Ground state of a quantum tree with three Dirichlet ends

The wires are AC, BE, EF, FG, FH, HI, EO, HO of length 1; AB, BD, AO of length 2. On each, the Hamiltonian is −d²/dx². At an end marked O, ψ = 0. At the vertices A to I, ψ is continuous and its outgoing slopes add up to zero. Bound the lowest level λ₁.

Bounds are rounded outwards (lower ones down, upper ones up), and the tabulated energies are rounded up. Gaps come from the printed bounds.

The total length is 14, and cutting AC, BD, FG or HI would isolate a part from O, so rearrangement onto an interval with one free end gives λ₁ ≥ π²/784 ≥ 0.0125.

The torsion function w solves −w″ = 1. Its vertex values, named after the vertices, obey Σ(own − neighbour's)/ℓ = Σℓ/2, summed over a vertex's wires, of lengths ℓ:

4A − B − 2C = 5
−A + 4B − D − 2E = 5
−2A + 2C = 1
−B + D = 2
−2B + 6E − 2F = 3
−2E + 6F − 2G − 2H = 3
−2F + 2G = 1
−2F + 6H − 2I = 3
−2H + 2I = 1

So (A, B, C, D, E, F, G, H, I) = (320, 364, 343, 456, 225, 242, 265, 167, 190)/46.

wire | ℓ | w, with x from the first end | maximum | ∫w | ∫w²
AB | 2 | 160/23 + 34x/23 − x²/2 | 8.049 at x = 34/23 | 15.54 | 120.884
AC | 1 | 160/23 + x − x²/2 | 343/46 at C | 7.29 | 53.164
BD | 2 | 182/23 + 2x − x²/2 | 228/23 at D | 18.49 | 171.702
BE | 1 | 182/23 − 58x/23 − x²/2 | 182/23 at B | 6.49 | 42.824
EF | 1 | 225/46 + 20x/23 − x²/2 | 5.269 at x = 20/23 | 5.16 | 26.632
FG | 1 | 121/23 + x − x²/2 | 265/46 at G | 5.59 | 31.317
FH | 1 | 121/23 − 26x/23 − x²/2 | 121/23 at F | 4.53 | 20.735
HI | 1 | 167/46 + x − x²/2 | 95/23 at I | 3.96 | 15.734
AO | 2 | 160/23 − 57x/23 − x²/2 | 160/23 at A | 7.62 | 37.166
EO | 1 | 225/46 − 101x/23 − x²/2 | 225/46 at E | 2.53 | 8.391
HO | 1 | 167/46 − 72x/23 − x²/2 | 167/46 at H | 1.90 | 4.704

For a positive function, the least value of −w″/w is a lower bound (Barta), so λ₁ ≥ 1/max w ≥ 0.1008. As a trial state, w gives λ₁ ≤ ∫w/∫w² ≈ 79.10/533.3, at most 0.1484.

Grounding one more vertex (ψ = 0 there) gives a lowest level of at most λ₂. The new torsion function peaks at 20/3 for A, 7/2 for B, 7.943 for C, 5.581 for D, 6 for E, 8 for F, 80/9 for G, 154/17 for H and 19/2 for I. With B grounded it has A = 3, C = 7/2, D = 2, E = 3/2, F = 3, G = 7/2, H = 5/2, I = 3 and peaks at C and at G, so Barta gives λ₂ ≥ 0.285.

With more digits, the energy of w is 79.101/533.25 ≈ 0.14834, and its variance is 14/533.25 − 0.14834² ≈ 0.00425. Temple's bound is 0.14834 − 0.00425/(0.285 − 0.14834), so λ₁ ≥ 0.1172, above Barta's 0.1008. Each further step solves −v″ = w and replaces w by v. The table gives its energy and variance, and Temple's bound both with λ₂ ≥ 0.285 and with λ₂ ≥ 0.378, which an exact count of levels proves.

step | upper | variance | lower, with 0.285 | with 0.378 | smaller gap/upper | time so far
1 | 0.1484 | 0.00425 | 0.1172 | 0.1298 | 13% | <1 ms
2 | 0.142574 | 0.000196 | 0.14119 | 0.14174 | 0.58% | 2 ms
3 | 0.141943 | 2.31×10⁻⁵ | 0.141781 | 0.141845 | 0.069% | 3 ms
4 | 0.141866 | 2.9×10⁻⁶ | 0.141845 | 0.141853 | 0.0092% | 5 ms